A one-dimensional complex A₃B₂ with contact forces

The real line holds three bosons A of mass 1 and charge −1 and two bosons B of mass 2 and charge 1. H = Σpᵢ²/2mᵢ + Σgᵢⱼδ(xᵢ − xⱼ) over ten pairs (ħ = 1), with the charges' products g(AA) = 1, g(AB) = −1 and g(BB) = 1. Is A₃B₂ stable, and where is the bottom E of its spectrum?

Decimal bounds are rounded outwards (lower ones down, upper ones up). Percentages come from the printed bounds.

A pair of reduced mass μ has the cusp exp(−κ|x|), with κ = −μg: κ(AA) = −1 × 1/2 = −1/2, κ(AB) = 1 × 2/3 = 2/3 and κ(BB) = −1 × 1 = −1. So AB is bound at −½ × 2/3 × 1 = −1/3.

Hall–Post: the internal kinetic energy is the sum of the pairs' relative ones with weights (mᵢ + mⱼ)/7, and each weight divides that pair's energy. Dropping the AA and BB repulsion leaves E ≥ −6 × (1/3)/(3/7) = −14/3 ≥ −4.6667.

Barta: E is at least the least Hψ/ψ of any positive ψ. The product ψ of the ten cusps cancels every δ, and decays in each gap at the rate a = Σκ of the pairs spanning it. With vᵢ = −∂ᵢ ln ψ/mᵢ, the six orderings up to reflection have
ordering | a | v | Hψ/ψ = −Σ½mv²
AAABB | 1/3, 5/3, 4, 1 | −1/3, −4/3, −7/3, 3/2, 1/2 | −1/18 − 8/9 − 49/18 − 9/4 − 1/4 = −37/6
AABAB | 1/3, 5/3, 0, 1 | −1/3, −4/3, 5/6, −1, 1/2 | −1/18 − 8/9 − 25/36 − 1/2 − 1/4 = −43/18
AABBA | 1/3, 5/3, 0, 1/3 | −1/3, −4/3, 5/6, −1/6, 1/3 | −1/18 − 8/9 − 25/36 − 1/36 − 1/18 = −31/18
ABAAB | 1/3, 0, 0, 1 | −1/3, 1/6, 0, −1, 1/2 | −1/18 − 1/36 − 1/2 − 1/4 = −5/6
ABABA | 1/3, 0, 0, 1/3 | −1/3, 1/6, 0, −1/6, 1/3 | −1/18 − 1/36 − 1/36 − 1/18 = −1/6
BAAAB | 1, 0, 0, 1 | −1/2, 1, 0, −1, 1/2 | −1/4 − 1/2 − 1/2 − 1/4 = −3/2
The least value, in AAABB, proves E ≥ −37/6 ≥ −6.1667. The rate between AB and A₂B is 0, so ψ is not normalizable and is no trial state.

The v need not be a gradient. Squaring ∂ᵢ + mᵢvᵢ proves E ≥ −max Σ½mv² whenever the separation speeds of two neighbours, before and after their exchange, add up to at least −2g: −2 for AA, 2 for AB and −2 for BB. The optimum rounds to this, with v reversed and negated in mirror images.
ordering | v | Σ½mv²
AAABB | 0, −0.25, −1.25, 0.75, 0 | 1.375
AABAB | −0.21, −1.21, −0.05, −0.05, 0.78 | 1.36625
AABBA | −0.08, −1.08, 0.58, −0.39, 0.78 | 1.3791
ABAAB | −0.9, −0.34, 0.5, −0.5, 0.78 | 1.379
ABABA | −1.06, −0.34, 0, 0.34, 1.06 | 1.3548
BAAAB | −0.48, 0.96, 0, −0.96, 0.48 | 1.3824
In AABBA, for instance, AA has 2 × (−1) = −2, AB has 1.66 + 0.34 = 2 with ABABA, BB has 2 × (−0.97) = −1.94 and BA has 1.17 + 0.83 = 2 with AABAB. Hence E ≥ −1.3824.

For an upper bound, let the rate in a gap depend freely on the two groups that it separates: a = 0.64 for A–A₂B₂, 1.3 for B–A₃B, 1.7 for A₂–AB₂, 0.78 for AB–A₂B and 3.2 for B₂–A₃.
ordering | probability | v | Σ½mv² | contacts Σga
AAABB | 0.0297 | −0.64, −1.06, −1.5, 0.95, 0.65 | 3.217 | 0.64 + 1.7 − 3.2 + 1.3 = 0.44
AABAB | 0.1219 | −0.64, −1.06, 0.46, −0.52, 0.65 | 1.536 | 0.64 − 1.7 − 0.78 − 1.3 = −3.14
AABBA | 0.2476 | −0.64, −1.06, 0.46, 0.07, 0.64 | 1.188 | 0.64 − 1.7 + 0.78 − 0.64 = −0.92
ABAAB | 0.2656 | −0.64, −0.07, 0, −0.52, 0.65 | 0.7674 | −0.64 − 0.78 + 0.78 − 1.3 = −1.94
ABABA | 0.2698 | −0.64, −0.07, 0, 0.07, 0.64 | 0.4194 | −0.64 − 0.78 − 0.78 − 0.64 = −2.84
BAAAB | 0.0654 | −0.65, 0.52, 0, −0.52, 0.65 | 1.115 | −1.3 + 0.78 + 0.78 − 1.3 = −1.04
The unrounded entries give E ≤ −0.9801, and sums of 3, 8 and 24 such functions, with identical particles told apart and then symmetrized, give −1.0169, −1.0468 and −1.0651 (5.8 s).

Against E ≤ −1.0651, relative gaps are 338% for Hall–Post, 479% for Barta and 29% for the unrounded v, whose bound is −1.3738 (20 ms). Dropping the AA repulsion lowers that to −2.230. Dropping the BB repulsion lowers that to −1.653.

The same bound on the fragments gives thresholds of at least −1.0987 for A + A₂B₂, at least −0.8693 for AB + A₂B, at least −0.6724 for A₂ + AB₂, at least −0.6572 for B + A₃B and 0 for B₂ + A₃. The upper bound is not below the value for A + A₂B₂, so stability is left open.